Random springs in a harmonic three-leg ladder: the zero-point energy

Atoms of mass 1 (A) and 4 (B) on the infinite three-leg ladder (A sites on the middle leg, B sites on the outer two) have one displacement x each. An A site (1/3 of all) has 2 middle bonds and 2 rung bonds, and a B site has 2 outer bonds and 1 rung bond. A bond costs ½K(x_i − x_j)², with K = 2 (middle), 6 (outer) and 1 (rung), and each site has a tether 2x². Independently, with probability 1/2, each rung bond has its stiffness multiplied by 4.
Bound the quantum ground-state energy per atom, e, with ħ = 1.

Bounds and ranges, including those in percent, are rounded outwards (lower ends down, upper ends up). Gaps and other percentages come from the printed bounds.

Let ξ = 1 or 4 be the factor on a rung bond's stiffness, so that ξ_k = ⟨ξᵏ⟩ = 5/2, 17/2, 65/2, 257/2. With D the force-constant matrix in mass-weighted coordinates, e = ½ tr √D per atom. This is 1.182307 to 1.182308 if every ξ = 1, and 1.375458 to 1.375459 if every ξ = 4. It is jointly concave in the ξ's and, as a trace norm, jointly convex in their square roots. By Jensen's inequality, the uniform crystal with ξ = 5/2 gives e ≤ 1.2852, and that with ξ = 9/4 = ⟨√ξ⟩² gives e ≥ 1.2690. Raising one ξ lowers D^(−1/2), and with it the slope of e in any other, so e is also concave in the probability. Two pure domains thus give e ≥ 1/2 × 1.182307 + 1/2 × 1.375458 ≥ 1.2788.

At most μ₀ = 1 mode per atom can have ω > 0. The moments μ_k = tr Dᵏ per atom are sums over closed walks on the springs. Staying on one has the weight K(1/m_i + 1/m_j), and stepping to another at the same atom ±K/m (a tether is a spring with one end fixed). Using one rung bond j times brings a factor ξ_j:
μ₁ = 16/3 + (5/6)ξ₁ = 89/12
μ₂ = 113/3 + 12ξ₁ + (25/24)ξ₂ + (2/3)ξ₁² = 1291/16
μ₃ = 940/3 + (617/4)ξ₁ + (45/2)ξ₂ + 16ξ₁² + (125/96)ξ₃ + (5/2)ξ₁ξ₂ = 208445/192
μ₄ = 11601/4 + 1956ξ₁ + (4381/12)ξ₂ + (7273/24)ξ₁² + (75/2)ξ₃ + (232/3)ξ₁ξ₂ + (625/384)ξ₄ + (25/6)ξ₁ξ₃ + (11/4)ξ₂² = 12592073/768

Now 2e sums ω over the modes, and μ_k sums ω²ᵏ. By Hölder's inequality, e ≤ ½√(μ₀μ₁) ≤ 1.3617 and e ≥ ½√(μ₁³/μ₂) ≥ 1.1242. Polynomials that are nonnegative for ω ≥ 0 and have no odd power beyond ω, summed over the modes, do better:
(ω − 2)²(ω − 4)²(ω² + 12ω + 44) = ω⁶ − 48ω⁴ + 1200ω² − 3456ω + 2816 ≥ 0, so 6912e ≤ 2816μ₀ + 1200μ₁ − 48μ₂ + μ₃, or e ≤ 1.2918.
ω(ω − 3)²(ω − 4)²(61ω³ + 854ω² + 4309ω + 8232) = 61ω⁸ − 3194ω⁶ + 64621ω⁴ − 762480ω² + 1185408ω ≥ 0, so 2370816e ≥ 762480μ₁ − 64621μ₂ + 3194μ₃ − 61μ₄, or e ≥ 1.2267.

Such polynomials with n double roots need the moments up to μ_2n, and the best roots are Gauss nodes. The moments are exact, from an expansion in the fluctuations of ξ with the listed number of terms.
n | μ_2n/μ_(2n−1) | terms | e ≥ | e ≤ | gap/upper bound | seconds from n − 1 to n
2 | 15.1 | 60 | 1.2421 | 1.2915 | 3.8% | 0.004
3 | 16.8 | 186 | 1.2668 | 1.2829 | 1.3% | 0.005
4 | 17.5 | 516 | 1.2766 | 1.2812 | 0.36% | 0.005
5 | 17.9 | 1314 | 1.27929 | 1.28086 | 0.12% | 0.01
6 | 18.2 | 3206 | 1.28023 | 1.28077 | 0.042% | 0.02
8 | 18.6 | 17542 | 1.280667 | 1.280732 | 0.0051% | 0.2
10 | 18.8 | 89570 | 1.280720 | 1.280729 | 0.00070% | 0.6
In all, 1.280720 ≤ e ≤ 1.280729.

The random mixture lies 0.143% to 0.145% above two pure domains. At other probabilities, with n = 13:
probability | μ₁ | μ₂ | e ≥ | e ≤ | excess over domains
0.1 | 77/12 | 56.9975 | 1.202293 | 1.202294 | 0.055% to 0.056%
0.25 | 163/24 | 65.65625 | 1.231987 | 1.231989 | 0.113% to 0.114%
0.75 | 193/24 | 96.46875 | 1.328545 | 1.328547 | 0.103% to 0.104%
0.9 | 101/12 | 106.2975 | 1.356801 | 1.356802 | 0.048% to 0.049%